Density-matrix bounds for H₂NSeH as it twists about N–Se, (4e, 4o)

The model geometry is Cs, with these bond lengths in Å: N–Se 1.85; N–H1, N–H2 1.01; Se–H3 1.48. Angles: H1–N–Se 111°, H3–Se–N 96°. Dihedral: H1–N–Se–H3 118°. From there the two halves turn rigidly about N–Se, until the dihedral H1–N–Se–H3 is θ = 0°, 30°, 60°, 90°, 120°, 150° and 180°. At each point H is the Coulomb Hamiltonian of 4 electrons in the 4 natural orbitals of a singlet CASSCF/cc-pVDZ solution, with 20 inner orbitals kept full. This finite model is defined by its integrals in double precision, and its lower bounds say nothing about the continuum.

Orbitals at 120° (main atomic weights):
1: σ(N–H2); N 2p 56%, H2 1s 36%
2: σ(N–Se); N 2p 53%, Se 4p 40%
3: σ*(N–Se); Se 4p 49%, N 2p 28%
4: σ*(N–H2); H2 1s 55%, N 2p 28%

E(θ) is H's lowest singlet eigenvalue, in millihartree (mEh) from −2455.983 hartree. The correlation energy will mean its depth below the restricted Hartree–Fock solution of H that is reached from Φ, the closed-shell determinant of these orbitals with most weight in that state. How do the lower bounds hold up along this path, and do MP2 or coupled cluster fall below them?

Energy bounds are rounded outwards (lower ones down, upper ones up), and MP2, CCSD and CCSD(T) energies towards E. The bounds' gaps, and the percentages that follow, come from the printed numbers.

⟨H⟩ is linear in the one- and two-electron density matrices (the moments), so its minimum under conditions that every state obeys is a lower bound, here certified in interval arithmetic. The minimizing moments are called the optimum. With annihilators a, occupations n = a†a and their total N, ⟨B†B⟩ ≥ 0 for any linear combination B of monomials aa (D), a†a† (Q) or a†a (G). For aaa (T1) or a†aa (T2), the three-electron terms cancel in ⟨B†B + BB†⟩ ≥ 0. The moments are spin-invariant, and obey the sum rules ⟨X(N − 4)⟩ = ⟨XS_z⟩ = 0 for X = 1 or a†a.

Full CI gives the trial state Ψ, which is numerically exact, so the gaps below are the lower bounds' own slack.
θ | natural occupations | weight of Φ | correlation energy | E ≤
0° | 1.98 1.97 0.03 0.02 | 0.97 | 45.8 | −35.613
30° | 1.98 1.97 0.03 0.02 | 0.97 | 45.7 | −33.653
60° | 1.98 1.97 0.03 0.02 | 0.97 | 45.8 | −37.821
90° | 1.98 1.97 0.03 0.02 | 0.97 | 45.9 | −43.663
120° | 1.98 1.97 0.03 0.02 | 0.97 | 46.1 | −46.119
150° | 1.98 1.97 0.03 0.02 | 0.97 | 46.2 | −43.269
180° | 1.98 1.97 0.03 0.02 | 0.97 | 46.1 | −37.362

Lower bounds, with each gap as a share of the correlation energy:
θ | DQ | DQG | DQG+T1 | DQG+T1+T2
0° | −115.1 (174%) | −36.904 (2.8%) | −35.828 (0.47%) | −35.650 (0.081%)
30° | −113.3 (174%) | −34.950 (2.8%) | −33.870 (0.47%) | −33.691 (0.083%)
60° | −117.8 (175%) | −39.126 (2.8%) | −38.041 (0.48%) | −37.860 (0.085%)
90° | −123.9 (175%) | −44.974 (2.9%) | −43.883 (0.48%) | −43.701 (0.083%)
120° | −126.4 (174%) | −47.434 (2.9%) | −46.339 (0.48%) | −46.157 (0.082%)
150° | −123.7 (174%) | −44.584 (2.8%) | −43.490 (0.48%) | −43.308 (0.084%)
180° | −117.8 (174%) | −38.669 (2.8%) | −37.582 (0.48%) | −37.400 (0.082%)
mean seconds | 0.01 | 0.02 | 0.02 | 0.06

Next is the DQG optimum, uncertified. An eigenvalue is the least value of a condition's mean square over B with coefficients of norm 1 (– if above −10⁻⁵).
θ | DQG gap | largest difference from Ψ's occupations | T1 eigenvalue | T2 eigenvalue | gap closed by T1
0° | 1.291 | 0.0014 | −0.0023 | −0.0039 | 83%
30° | 1.297 | 0.0014 | −0.0023 | −0.0040 | 83%
60° | 1.305 | 0.0015 | −0.0023 | −0.0040 | 83%
90° | 1.311 | 0.0015 | −0.0023 | −0.0040 | 83%
120° | 1.315 | 0.0014 | −0.0023 | −0.0040 | 83%
150° | 1.315 | 0.0014 | −0.0023 | −0.0040 | 83%
180° | 1.307 | 0.0014 | −0.0023 | −0.0040 | 83%

At 30°, Ψ has the leading weights |2200⟩ 0.974, |2020⟩ 0.013, |0202⟩ 0.0074 (digits are occupations of that point's natural orbitals, in order). The DQG optimum violates T1, for example on orbitals 1 [σ(N–H2)], 2 [σ(N–Se)], 3 [σ*(N–Se)] and 4 [σ*(N–H2)]. Take B₁ = a₄↑a₃↑a₂↓ and B₂ = a₄↓a₄↑a₁↑ (braces are anticommutators).
rounded mean of | Ψ | DQG
{B₁†, B₁} = n₂↓n₃↑n₄↑ + (1−n₂↓)(1−n₃↑)(1−n₄↑) = 1 − n₂↓ − n₃↑ − n₄↑ + n₂↓n₃↑ + n₂↓n₄↑ + n₃↑n₄↑ | 0.0012 | 0.0013
{B₂†, B₂} = n₁↑n₄↑n₄↓ + (1−n₁↑)(1−n₄↑)(1−n₄↓) | 0.0003 | 0.0000
{B₁†, B₂} = −[n₄↑ + (1−n₄↑)]a†₂↓a†₃↑a₄↓a₁↑ = −a†₂↓a†₃↑a₄↓a₁↑ | 0.0004 | 0.0019
In the last column B₂ has a mean square of about zero, which by Cauchy–Schwarz leaves no room for such a cross term. For B = B₁ − B₂, ⟨B†B + BB†⟩ = 0.0013 + 0.0000 − 2×0.0019 = −0.0025, against 0.0007 in Ψ. Alone, this 2×2 block gives E ≥ −34.801, closing 11% of the gap.

At 120°, where the DQG gap is largest in mEh, Ψ has the leading weights |2200⟩ 0.974, |2020⟩ 0.014, |0202⟩ 0.0074. The DQG optimum violates T1, for example on orbitals 1 [σ(N–H2)], 2 [σ(N–Se)], 3 [σ*(N–Se)] and 4 [σ*(N–H2)]. Take B₁ = a₄↑a₃↑a₂↓ and B₂ = a₄↓a₄↑a₁↑.
rounded mean of | Ψ | DQG
{B₁†, B₁} = n₂↓n₃↑n₄↑ + (1−n₂↓)(1−n₃↑)(1−n₄↑) = 1 − n₂↓ − n₃↑ − n₄↑ + n₂↓n₃↑ + n₂↓n₄↑ + n₃↑n₄↑ | 0.0013 | 0.0013
{B₂†, B₂} = n₁↑n₄↑n₄↓ + (1−n₁↑)(1−n₄↑)(1−n₄↓) | 0.0002 | 0.0000
{B₁†, B₂} = −[n₄↑ + (1−n₄↑)]a†₂↓a†₃↑a₄↓a₁↑ = −a†₂↓a†₃↑a₄↓a₁↑ | −0.0004 | −0.0019
In the last column B₂ has a mean square of about zero, which by Cauchy–Schwarz leaves no room for such a cross term. For B = B₁ + B₂, ⟨B†B + BB†⟩ = 0.0013 + 0.0000 − 2×0.0019 = −0.0025, against 0.0007 in Ψ. Alone, this 2×2 block gives E ≥ −47.286, closing 11% of the gap.

At 180°, Ψ has the leading weights |2200⟩ 0.974, |2020⟩ 0.013, |0202⟩ 0.0075. The DQG optimum violates T1, for example on orbitals 1 [σ(N–H2)], 2 [σ(N–Se)], 3 [σ*(N–Se)] and 4 [σ*(N–H2)]. Take B₁ = a₄↑a₃↑a₂↓ and B₂ = a₄↓a₄↑a₁↑.
rounded mean of | Ψ | DQG
{B₁†, B₁} = n₂↓n₃↑n₄↑ + (1−n₂↓)(1−n₃↑)(1−n₄↑) = 1 − n₂↓ − n₃↑ − n₄↑ + n₂↓n₃↑ + n₂↓n₄↑ + n₃↑n₄↑ | 0.0013 | 0.0013
{B₂†, B₂} = n₁↑n₄↑n₄↓ + (1−n₁↑)(1−n₄↑)(1−n₄↓) | 0.0003 | 0.0001
{B₁†, B₂} = −[n₄↑ + (1−n₄↑)]a†₂↓a†₃↑a₄↓a₁↑ = −a†₂↓a†₃↑a₄↓a₁↑ | 0.0004 | 0.0019
In the last column the cross term's size exceeds the Cauchy–Schwarz limit √(0.0013×0.0001) = 0.0004. For B = B₁ − B₂, ⟨B†B + BB†⟩ = 0.0013 + 0.0001 − 2×0.0019 = −0.0024, against 0.0008 in Ψ. Alone, this 2×2 block gives E ≥ −38.524, closing 11% of the gap.

MP2, CCSD (iterated from the CISD amplitudes) and CCSD(T) are floating-point values for the same H, on the restricted Hartree–Fock solution that Φ relaxes to.
θ | HOMO–LUMO gap (hartree) | MP2 | CCSD | CCSD(T)
0° | 1.00 | −24.1 | −35.504 | −35.547
30° | 0.99 | −22.2 | −33.544 | −33.587
60° | 0.99 | −26.4 | −37.712 | −37.755
90° | 0.98 | −32.2 | −43.554 | −43.595
120° | 0.98 | −34.6 | −46.009 | −46.051
150° | 0.98 | −31.7 | −43.159 | −43.201
180° | 0.98 | −25.8 | −37.250 | −37.294
All the values shown lie above the upper bounds, and so above E.

One point's lower bound and another's upper bound enclose E(30°) − E(120°), which the trial energies put at 12.466.
conditions | at least | at most | width over that
DQG | −34.950 − (−46.119) = 11.169 | −33.653 − (−47.434) = 13.781 | 21%
DQG+T1 | −33.870 − (−46.119) = 12.249 | −33.653 − (−46.339) = 12.686 | 3.5%
DQG+T1+T2 | −33.691 − (−46.119) = 12.428 | −33.653 − (−46.157) = 12.504 | 0.61%
DQG proves that 120° is the lowest of these points in this orbital space, whereas DQ cannot rule out 0°, 30°, 60°, 90°, 150° or 180°.